The best order of 8 unequal parallel dipoles in a linear harmonic trap

8 classical particles move on the x axis: 7 of kind A (moment q = 1, trap energy 0.5x²) and 1 of kind B (moment q = 2, trap energy x² − x). A pair at distance r adds qq′/r³. Find the order in the ground state, and enclose its energy E₀.

Bounds, including the cost of other orders, are rounded outwards (lower ones down, upper ones up), and the closest rival's energy down and its slack up. Percentages come from the printed bounds.

In a fixed order each pair energy is convex in x′ − x, so it lies above its tangent at trial positions, a constant force 3qq′/r⁴. The particles then decouple. With G the net force on one from the others and the linear term, minimizing kx²/2 − Gx, where k = q, gives E ≥ E_trial − Σ (kx − G)²/(2k) for that whole order. Take AAAAAABA at −3.326, −2.326, −1.44, −0.601, 0.223, 1.057, 2.077, 3.259. For each later particle, a row gives the distance, the pair energy and the force on that particle.
A₁ | 1, 1, 3 | 1.886, 0.14906, 0.2371 | 2.725, 0.04942, 0.0544 | 3.549, 0.02237, 0.0189 | 4.383, 0.01188, 0.0081 | 5.403, 0.01268, 0.007 | 6.585, 0.0035, 0.0016
A₂ | 0.886, 1.4378, 4.8684 | 1.725, 0.19482, 0.3388 | 2.549, 0.06038, 0.0711 | 3.383, 0.02583, 0.0229 | 4.403, 0.02343, 0.016 | 5.585, 0.00574, 0.0031
A₃ | 0.839, 1.69322, 6.0544 | 1.663, 0.21743, 0.3922 | 2.497, 0.06423, 0.0772 | 3.517, 0.04597, 0.0392 | 4.699, 0.00964, 0.0062
A₄ | 0.824, 1.78739, 6.5075 | 1.658, 0.2194, 0.397 | 2.678, 0.10414, 0.1167 | 3.86, 0.01739, 0.0135
A₅ | 0.834, 1.72386, 6.2009 | 1.854, 0.31383, 0.5078 | 3.036, 0.03574, 0.0353
A₆ | 1.02, 1.88464, 5.5431 | 2.202, 0.09366, 0.1276
B₇ | 1.182, 1.21109, 3.0738
particle | G | kx | slack
A₁ | −3.3271 | −3.326 | 6.1×10⁻⁷
A₂ | −2.3203 | −2.326 | 1.6×10⁻⁵
A₃ | −1.4637 | −1.44 | 0.00028
A₄ | −0.5871 | −0.601 | 9.7×10⁻⁵
A₅ | 0.2457 | 0.223 | 0.00026
A₆ | 1.0354 | 1.057 | 0.00023
B₇ | 4.156 | 4.154 | 1.0×10⁻⁶
A₈ | 3.2611 | 3.259 | 2.2×10⁻⁶
The rows' pair energies sum to 1.24891 + 1.748 + 2.03049 + 2.12832 + 2.07343 + 1.9783 + 1.21109, and the trap adds 17.58464. The minimum for AAAAAABA is therefore in [30.00229, 30.00319].

trial for AAAAAABA | lower | upper | gap/E₀
equal spacing 0.9 from −3.25, matched to the equilibrium | −13 | 32 | 150%
equilibrium rounded to 0.1 | 22.5 | 30.2 | 26%
equilibrium rounded to 0.01 | 29.906 | 30.005 | 0.33%
equilibrium rounded to 0.001 | 30.00229 | 30.00319 | 0.0030%

The closest rival, AAAAABAA, taken at −3.283, −2.28, −1.391, −0.546, 0.287, 1.279, 2.325, 3.33, has the unbalanced forces −0.0058, −0.0068, 0.0256, −0.0135, 0.0049, −0.0031, −0.0101, 0.0087, so it can't go below its energy less its slack, 30.01276 − 0.00057 = 30.01219. Certifying all 8 orders at their equilibria, in interval arithmetic, took 0.02 s.
rank | order | spacings | E, at least
1 | AAAAAABA | 1.00, 0.89, 0.84, 0.82, 0.83, 1.02, 1.18 | 30.003173
2 | AAAAABAA | 1.00, 0.89, 0.84, 0.83, 0.99, 1.05, 1.01 | 30.01275
3 | AAAABAAA | 1.01, 0.89, 0.85, 0.99, 0.99, 0.89, 1.00 | 30.404
4 | AAAAAAAB | 1.00, 0.88, 0.84, 0.82, 0.82, 0.85, 1.09 | 30.427
5 | AAABAAAA | 1.01, 0.90, 1.01, 0.96, 0.84, 0.88, 0.99 | 31.16
6 | AABAAAAA | 1.02, 1.07, 0.96, 0.81, 0.83, 0.88, 0.99 | 32.30
7 | ABAAAAAA | 1.21, 0.98, 0.81, 0.81, 0.83, 0.87, 0.99 | 33.87
8 | BAAAAAAA | 1.02, 0.82, 0.80, 0.80, 0.82, 0.87, 0.99 | 35.96
The first equilibrium's energy is at most 30.003174. So 30.003173 ≤ E₀ ≤ 30.003174, and the ground state is AAAAAABA. Any other order costs at least 0.0095 more, about 0.032% of E₀.